Density-matrix conditions for a 10-site piece of the triangular lattice in the attractive Hubbard model

The sites, with one orbital each, lie on a triangular grid:

     1   2
   3   4   5
 6   7   8   9
      10

The 18 nearest-neighbour bonds are 1–2, 3–4–5, 6–7–8–9, 1–3, 1–4, 2–4, 2–5, 3–6, 3–7, 4–7, 4–8, 5–8, 5–9, 7–10 and 8–10. The Hamiltonian is H = −Σ tᵢⱼhᵢⱼ + U Σ nᵢ↑nᵢ↓, where hᵢⱼ = Σσ (c†ᵢσ cⱼσ + h.c.) hops along a bond. The hopping tᵢⱼ is 2 on 3–7 and 5–8, and 1 on the other bonds, with U = −4.

We bound E₀, the lowest energy of this finite lattice model with 10 electrons and any spin, by minimizing ⟨H⟩ under conditions that every two-electron density matrix obeys. The dual solutions are verified in interval arithmetic.

Bounds are rounded outwards (lower ones down, upper ones up, after a tiny safety margin that can shift even round values). Gaps, gains and their percentages come from the printed numbers.

The one-electron levels are −4.603, −2.520, −1.627, −0.251, 0.442, 0.562, 1.284, 1.729, 2.190 and 2.794, so 10 free electrons close a shell below a gap of 0.120. The best determinant found gives E₀ ≤ −29.143 and a Lanczos vector of spin 0 over 63,504 determinants gives E₀ ≤ −30.261, a correlation energy of 1.118.

Averaged over spin rotations and the symmetry (1↔2, 3↔5, 6↔9, 7↔8), the one- and two-electron density matrices have 1358 distinct entries, which fix ⟨H⟩ and are tied by ⟨Σnᵢ⟩ = 10 and ⟨c†c(Σnᵢ − 10)⟩ = 0. Condition D asks for ⟨A†A⟩ ≥ 0 for every combination A of products cc, which gives blocks of 55 singlet and 45 triplet pairs. Alone, it lets all 45 electron pairs take the ground state of two electrons with the one-body terms divided by 9. That energy is at least −4.0872 for a singlet and −0.7915 for a triplet, so E₀ ≥ 45×(−4.0872) = −183.9240. This puts 3.24 electrons in one orbital.

Q does the same for c†c†, and G for c†c less a constant, with 100 charge and 100 spin operators. T1 and T2 ask for ⟨A†A + AA†⟩ ≥ 0 with A made of ccc or of c†cc, in which three-electron terms cancel. Here their terms lie on at most two sites or on one of the 38 connected triples. Symmetry splits the blocks further.

conditions | largest block | seconds | E₀ ≥ | gap/correlation energy
DQ | 31 | 1.0 | −180.001 | 13394%
DG | 52 | 3.2 | −30.948 | 61%
DQG | 52 | 4.0 | −30.785 | 47%
DQG + T1 | 84 | 5.6 | −30.706 | 40%
DQG + T2 terms within a bond | 60 | 4.2 | −30.785 | 47%
DQG + T2 terms on any two sites | 144 | 5.2 | −30.656 | 35%
DQG + T1 + T2 | 258 | 17 | −30.487 | 20%

The optima found violate the missing conditions by these lowest eigenvalues, for A with a unit vector of coefficients over distinct products of spin orbitals.

optimum | Q (singlet, triplet) | G (charge, spin) | T1 (spin ½, 3/2) | T2 (spin ½, 3/2)
D | −1.9, −1.9 | −11, −13 | −2.7, −2.5 | −13, −13
DQ | imposed | ≈ 0, −4.0 | −0.50, −0.50 | −4.0, −4.0
DG | −0.078, −0.026 | imposed | −0.049, −0.015 | −0.063, −0.030
DQG | imposed | imposed | −0.027, −0.0046 | −0.040, −0.025
DQG + T1 | imposed | imposed | imposed | −0.023, −0.017

A most violated T2 operator at the DQG optimum has 2%, 72% and 26% of its weight on one, two and three sites. Of the 0.298 that T1 and T2 gain together, T1 alone brings 27% and T2 within bonds 0%. Taking one block out of DQG lowers its unrounded bound by 149.216 for G's spin block, 0.093 for Q's singlets, 0.057 for G's charge block, 0.027 for D's singlets, 0.002 for D's triplets and 0.002 for Q's triplets. Some of the uncertified optimal moments compare with the symmetry-averaged trial state's as follows.

moment | DQ | DQG | all five | trial state
⟨n₁⟩ | 1.000 | 1.061 | 1.070 | 1.081
⟨n₃⟩ | 1.000 | 0.893 | 0.884 | 0.892
⟨n₄⟩ | 1.000 | 0.637 | 0.618 | 0.569
⟨n₆⟩ | 1.000 | 1.135 | 1.127 | 1.086
⟨n₇⟩ | 1.000 | 0.810 | 0.806 | 0.794
⟨n₁↑n₁↓⟩ | 4.500 | 0.438 | 0.434 | 0.436
⟨n₃↑n₃↓⟩ | 4.500 | 0.302 | 0.283 | 0.278
⟨n₄↑n₄↓⟩ | 4.500 | 0.205 | 0.182 | 0.148
⟨n₆↑n₆↓⟩ | 4.500 | 0.502 | 0.493 | 0.472
⟨n₇↑n₇↓⟩ | 4.500 | 0.260 | 0.241 | 0.228
⟨h₁₂⟩ | 0.000 | 0.843 | 0.865 | 0.888
⟨h₁₃⟩ | 0.000 | 0.649 | 0.629 | 0.582
⟨h₁₄⟩ | 0.000 | 0.670 | 0.670 | 0.669
⟨h₃₄⟩ | 0.000 | 0.636 | 0.639 | 0.642
⟨h₃₆⟩ | 0.000 | 0.669 | 0.668 | 0.657
⟨S₁·S₂⟩ | 0.000 | −0.046 | −0.052 | −0.058
⟨S₁·S₃⟩ | 0.000 | −0.027 | −0.029 | −0.028
⟨S₁·S₄⟩ | 0.000 | −0.030 | −0.033 | −0.036
⟨S₃·S₄⟩ | 0.000 | −0.027 | −0.031 | −0.033
natural occupation 4 | 1.000 | 1.746 | 1.730 | 1.769
natural occupation 5 | 1.000 | 1.110 | 1.085 | 1.028
natural occupation 6 | 1.000 | 0.900 | 0.908 | 0.896
natural occupation 7 | 1.000 | 0.261 | 0.288 | 0.310

As U varies, the first three rungs give these lower bounds.

U | best determinant | trial spin | E₀ ≤ | DQ | DG | DQG | last gap/correlation energy
−4 | −29.143 | 0 | −30.261 | −180.001 | −30.948 | −30.785 | 47%
1 | −14.590 | 0 | −14.708 | −15.128 | −14.821 | −14.786 | 66%
2 | −12.259 | 0 | −12.632 | −13.834 | −13.046 | −12.948 | 85%
4 | −8.234 | 0 | −9.325 | −12.108 | −10.438 | −10.241 | 84%
8 | −4.403 | 0 | −5.759 | −10.042 | −7.297 | −7.078 | 97%
16 | −2.239 | 0 | −3.138 | −7.773 | −4.399 | −4.258 | 125%